Quantum energy of scalar vibrations on the body-centred cubic lattice with second neighbours at T = 1/4

The infinite body-centred cubic lattice with second neighbours has a site at each integer (r₁,r₂,r₃). Bonds join sites that differ by (1,0,0), (0,1,0), (0,0,1), (1,1,0), (1,0,1), (0,1,1) or (1,1,1). Each site has one displacement u, with mass 1 and a pinning energy (1/2)u². Bonds have energy ½κ(u − u′)², with κ = 1 on every bond. With ħ and Boltzmann's constant 1, bound W, the excess of the quantum over the classical mean energy per mode.

Bounds are rounded outwards (lower ones down, upper ones up), and the gaps between them come from the printed numbers.

W is the mean of g = T(y coth y − 1), y = 2√x, over the eigenvalues x = ω² of D, the matrix of force constants. As a sum of 2Tx/(x + ν²) over Matsubara frequencies ν, g(x) has derivatives of alternating sign. The largest absolute row sum of D is 29, so x ≤ 29, and pinning gives x ≥ 1.

Summing the squares in a row of Dᵏ gives the diagonal of D²ᵏ.
D²: 15² + 14×1² = 239; D⁴: 239² + 6×26² + 8×24² + 12×4² + 24×2² + 14×1² = 66087; D⁶: 3933² + 6×558² + 8×468² + 12×150² + 24×66² + 6×33² + 8×21² + 48×9² + 48×3² + 14×1² = 19477805.

For k = 0, 1, …, the moments mₖ = ⟨xᵏ⟩ begin 1, 15, 239, 3933, 66087, 1127625, 19477805, 339970695. The means of (29 − x)xᵏ begin 14, 196, 2998, 47970, 788898, 13223320. Those of (x − 1)xᵏ begin 14, 224, 3694, 62154, 1061538, 18350180, and with both factors 182, 2802, 44972, 740928.

A Gauss, Radau or Lobatto rule replaces the spectrum by a few weighted nodes with the same moments up to order K, fixing none, one or both ends of x's range as nodes. The others are the roots of a polynomial that is orthogonal under the weight which vanishes at those ends. The rule integrates a Hermite interpolant of g, whose remainder has one sign, so rules with a node at 1 give lower bounds and the others upper bounds.
K = 1: Lobatto gives (1/2) g(1) + (1/2) g(29) ≈ 0.134 + 1.221, so W ≥ 1.355.
   Gauss gives g(15), so W ≤ 1.687.
K = 2: Radau gives (1/15) g(1) + (14/15) g(16) ≈ 0.018 + 1.633, so W ≥ 1.651.
   Radau gives (14/15) g(14) + (1/15) g(29) ≈ 1.513 + 0.163, so W ≤ 1.676.
K = 3: Lobatto gives (127/2620) g(1) + 0.929313 g(1401/91) + (55/2476) g(29) ≈ 0.01302 + 1.59086 + 0.05426, so W ≥ 1.6581.
   Gauss, from the roots of 7x² − 174x + 937, gives 0.2168 g((87 − √1010)/7) + 0.7832 g((87 + √1010)/7) ≈ 0.2503 + 1.4173, so W ≤ 1.6676.
K = 4: Radau, from the roots of 77x² − 2135x + 13843, gives 0.01875 g(1) + 0.2952 g(10.34) + 0.68606 g(17.388) ≈ 0.0050 + 0.4008 + 1.2589, so W ≥ 1.6647.
   Radau, from the roots of 889x² − 20993x + 103529, gives 0.17267 g(7.0163) + 0.82277 g(16.598) + 0.004559 g(29) ≈ 0.18553 + 1.47032 + 0.01114, so W ≤ 1.6670.
K = 5: Lobatto, from the roots of 83425x² − 2209338x + 13399868, gives 0.01481 g(1) + 0.2422 g(9.406) + 0.74134 g(17.077) + 0.001610 g(29) ≈ 0.0040 + 0.3109 + 1.3464 + 0.0039, so W ≥ 1.6652.
   Gauss, from the roots of 65x³ − 2337x² + 25164x − 74562, gives 0.079353 g(4.860) + 0.39717 g(13.162) + 0.52348 g(17.932) ≈ 0.0677 + 0.6212 + 0.9775, so W ≤ 1.6664.
K = 6: Radau, from the roots of 439195x³ − 17445130x² + 215900737x − 801227207, gives 0.007883 g(1) + 0.1197 g(6.843) + 0.480434 g(14.5337) + 0.391972 g(18.3445) ≈ 0.00212 + 0.12665 + 0.79567 + 0.74142, so W ≥ 1.66586.
   Radau, from the roots of 2338027x³ − 80240948x² + 814931317x − 2237095087, gives 0.065423 g(4.4234) + 0.329689 g(12.2762) + 0.6044536 g(17.62037) + 0.0004342 g(29) ≈ 0.052473 + 0.495151 + 1.117533 + 0.001061, so W ≤ 1.66622.

Gaps are relative to the last row's midpoint, W ≈ 1.67, and some odd K are skipped.
K | W ≥ | W ≤ | gap/W
6 | 1.66586 | 1.66622 | 0.022%
7 | 1.66593 | 1.66611 | 0.011%
8 | 1.666032 | 1.666094 | 0.0037%
10 | 1.666058 | 1.666070 | 0.00072%
12 | 1.6660632 | 1.6660655 | 0.00014%
13 | 1.6660636 | 1.6660647 | 6.6×10⁻⁵%
These rules and 16 exact moments took 0.08 s. The Wigner–Kirkwood series begins 5 − 956/45 + 13984/105 − 67136/75 ≈ −778.2, with growing terms. At K = 8, knowing only x ≤ 58 gives W ≤ 1.666101, and having no ceiling W ≤ 1.666108, which multiply the gap by 1.1 and 1.2. A floor of 0 in place of 1 gives W ≥ 1.665994, which multiplies it by 1.6.

The derivatives of √x and ln x alternate too, so the K = 13 rules put the zero-point energy per mode at 1.9159972 ≤ ⟨ω⟩/2 ≤ 1.9160020. Applied to T ln(2 sinh y), which includes the classical T ln(ω/T), they give the whole free energy per mode, 1.9159854 ≤ f ≤ 1.9159919.